A quantum dot of 22 unit cubes in three layers

Layer 1:
· · · · A ·
· B · · · ·
· C D · · ·
E F G · · ·
· · · · · ·

Layer 2:
· · H I J ·
· · K L M N
· · O · · ·
· · P Q · ·
· · R · · ·

Layer 3:
· · S T U ·
· · · · · ·
· · · · · ·
· · · · · ·
· · V · · ·

Layers are stacked along z, with x to the right and y up the page. Bound the lowest eigenvalue λ of the continuum −∇² in the union of A to V, with ψ = 0 on its surface. How much does λ rise when one cube is removed?

Bounds, including those on each rise, are rounded outwards (lower ones down, upper ones up). Gaps and rises come from the printed bounds.

Enlarging the dot lowers λ, so the enclosing 6×5×3 box gives λ ≥ π²(1/36 + 1/25 + 1/9) ≥ 1.765. The ball of the same volume 22, with a radius just under 1.7383, lies lower too (Faber–Krahn), so λ ≥ π²/1.7383² ≥ 3.266. Along a wall-to-wall chord of length ℓ, the kinetic energy is at least π²/ℓ² per unit probability. Summed over the axis-parallel chords through a point, 1/ℓ² is 1/25 + 1/9 + 1/4 = 361/900 in H; 1/9 + 1/9 + 1/4 = 17/36 in J; 1/25 + 1/4 + 1/4 = 27/50 in P; 1/9 + 1/4 + 1/4 = 11/18 in G and I; 1/4 + 1/4 + 1/4 = 3/4 in D; 1/25 + 1/16 + 1 = 441/400 in K; and no less in A, B, C, E, F, L, M, N, O, Q, R, S, T, U and V. So λ ≥ 361π²/900 ≥ 3.958.

A plane section, which costs at least its own lowest level (certified separately), can replace two of the chords. Each cube then pays for its section and for the chord normal to it.

normal | sections and their lower bounds | a cheapest cube | λ ≥
x | DGHKOPRSV 4.46; AJMU 8.10; ILT 9.58; BCF 10.96; E, N, Q 19.73 | K: 4.46 + π²/16 | 5.07
y | AHIJSTU 3.47; EFGPQ 8.51; CDO 9.58; KLMN 10.48; RV 12.33; B 19.73 | H: 3.47 + π²/25 | 3.86
z | HIJKLMNOPQR 3.41; BCDEFG 4.47; STU 10.96; A, V 19.73 | J: 3.41 + π²/9 | 4.50

The inscribed 3×2×1 box HIJKLM gives λ ≤ 49π²/36 ≤ 13.44. A better trial state mixes the normalized ground states of four boxes, each extended by zero: u₁ on HIJKLM (3×2×1, level 13.44), u₂ on HIJSTU (3×1×2, level 13.44), u₃ on KLMN (4×1×1, level 20.36) and u₄ on AJU (1×1×3, level 20.84). Where they overlap, (∫uᵢuⱼ, ∫∇uᵢ·∇uⱼ) is (0.360, 2.18) for u₁u₂; (0.535, 6.92) for u₁u₃; (0.153, 0.718) for u₁u₄; (0.290, 3.51) for u₂u₄. These are rounded to the safe side, and ψ = 10u₁ + 10u₂ − u₃ + u₄ has ∫ψ² ≥ 272.16 and ∫|∇ψ|² ≤ 3111.36, so λ ≤ 11.44.

Hersch's method gives each shared face its own number p, and adds p∫ψ² over that face to the energy on one side and −p∫ψ² on the other, which changes nothing in total. Each cube then separates into intervals with these Robin coefficients at their ends (∞ at walls), and λ is at least the lowest cube's level. The table gives each interval's two coefficients and its ground state, with rounded constants and coordinates measured within the cube, and adds up the exact levels, each rounded down.

cube | x ends: ground state | y | z | level ≥
A | (∞, ∞): sin(πx) | (∞, ∞): sin(πy) | (∞, −3.1): sinh(3.09z) | 9.86 + 9.86 − 9.54 = 10.18
B | (∞, ∞): sin(πx) | (−3.1, ∞): sinh(3.09(1−y)) | (∞, ∞): sin(πz) | 9.86 − 9.54 + 9.86 = 10.18
C | (∞, −1.5): sinh(1.29x) | (0.1, 3.1): sin(1.26(1−y) + 0.39) | (∞, ∞): sin(πz) | −1.66 + 1.59 + 9.86 = 9.79
D | (1.5, ∞): sin(2.17(1−x)) | (0.3, ∞): sin(1.74(1−y)) | (∞, −0.2): sin(1.43z) | 4.72 + 3.03 + 2.05 = 9.80
E | (∞, −3.1): sinh(3.09x) | (∞, ∞): sin(πy) | (∞, ∞): sin(πz) | −9.54 + 9.86 + 9.86 = 10.18
F | (3.1, −1.6): sinh(1.55x + 0.55) | (∞, −0.1): sin(1.50y) | (∞, ∞): sin(πz) | −2.42 + 2.26 + 9.86 = 9.70
G | (1.6, ∞): sin(2.20(1−x)) | (∞, −0.3): sin(1.35y) | (∞, 0.3): sin(1.74z) | 4.83 + 1.82 + 3.03 = 9.68
H | (∞, −0.7): sin(0.921x) | (1.2, ∞): sin(2.09(1−y)) | (∞, 1.3): sin(2.12z) | 0.84 + 4.37 + 4.49 = 9.70
I | (0.7, 0.1): cos(0.825x − 0.70) | (1.2, ∞): sin(2.09(1−y)) | (∞, 1.4): sin(2.15z) | 0.67 + 4.37 + 4.61 = 9.65
J | (−0.1, ∞): sin(1.50(1−x)) | (1.3, ∞): sin(2.12(1−y)) | (3.1, 1.4): sin(1.74z + 0.51) | 2.26 + 4.49 + 3.02 = 9.77
K | (∞, −0.5): sin(1.17x) | (1.5, −1.2): sinh(1.17y + 1.0) | (∞, ∞): sin(πz) | 1.35 − 1.38 + 9.86 = 9.83
L | (0.5, 0.3): cos(0.861x − 0.53) | (∞, −1.2): sinh(0.790y) | (∞, ∞): sin(πz) | 0.74 − 0.63 + 9.86 = 9.97
M | (−0.3, 3.1): sin(0.968(1−x) + 0.30) | (∞, −1.3): sinh(0.978y) | (∞, ∞): sin(πz) | 0.93 − 0.96 + 9.86 = 9.83
N | (−3.1, ∞): sinh(3.09(1−x)) | (∞, ∞): sin(πy) | (∞, ∞): sin(πz) | −9.54 + 9.86 + 9.86 = 10.18
O | (∞, ∞): sin(πx) | (−0.5, −1.5): cosh(1.70y − 0.30) | (0.2, ∞): sin(1.69(1−z)) | 9.86 − 2.88 + 2.85 = 9.83
P | (∞, 3.1): sin(2.47x) | (2.5, 0.5): sin(1.40y + 0.51) | (−0.3, ∞): sin(1.35(1−z)) | 6.09 + 1.96 + 1.82 = 9.87
Q | (−3.1, ∞): sinh(3.09(1−x)) | (∞, ∞): sin(πy) | (∞, ∞): sin(πz) | −9.54 + 9.86 + 9.86 = 10.18
R | (∞, ∞): sin(πx) | (∞, −2.5): sinh(2.46y) | (∞, 3.1): sin(2.47z) | 9.86 − 6.08 + 6.09 = 9.87
S | (∞, −0.7): sin(0.921x) | (∞, ∞): sin(πy) | (−1.3, ∞): sinh(0.978(1−z)) | 0.84 + 9.86 − 0.96 = 9.74
T | (0.7, 0.6): cos(1.08x − 0.57) | (∞, ∞): sin(πy) | (−1.4, ∞): sinh(1.14(1−z)) | 1.16 + 9.86 − 1.31 = 9.71
U | (−0.6, ∞): sin(1.05(1−x)) | (∞, ∞): sin(πy) | (−1.4, ∞): sinh(1.14(1−z)) | 1.10 + 9.86 − 1.31 = 9.65
V | (∞, ∞): sin(πx) | (∞, ∞): sin(πy) | (−3.1, ∞): sinh(3.09(1−z)) | 9.86 + 9.86 − 9.54 = 10.18

Hence λ ≥ 9.65, set by I and U, which beats the planes' 5.07. Subdividing tightens this. Each row below uses the optimal p on its grid for the lower bound, and Rayleigh–Ritz with piecewise triquadratic functions for the upper one. Graded parts grow as 1:3:5 from both ends.

parts per side | numbers p | functions | lower | upper | gap/upper | time
1 | 27 | 55 | 9.76 | 10.85 | 10% | 20 ms
2 equal | 372 | 855 | 9.98 | 10.67 | 6.5% | 70 ms
4 equal | 3600 | 8911 | 10.26 | 10.59 | 3.1% | 0.9 s
4 graded | 3600 | 8911 | 10.34 | 10.57 | 2.2% | 1.1 s
6 graded | 12852 | 32615 | 10.44 | 10.56 | 1.1% | 7.7 s

Removing a cube can only raise λ. The same method encloses the new level, here for seven of the cubes, favouring the well-occupied ones, beside the (uncertified) probability that each held before. Rises are measured from [10.44, 10.56].

removed | probability | lower | upper | rise
A | 0.4% | 10.52 | 10.73 | at most 2.8%
I | 36% | 11.34 | 11.64 | 7.3% to 12%
J, which cuts off A | 17% | 11.33 | 11.63 | 7.2% to 12%
K, which cuts off AHIJLMNSTU | 3.5% | 10.90 | 11.15 | 3.2% to 6.9%
L | 11% | 11.34 | 11.64 | 7.3% to 12%
M, which cuts off N | 5.1% | 11.18 | 11.40 | 5.8% to 9.2%
T | 10% | 11.33 | 11.64 | 7.2% to 12%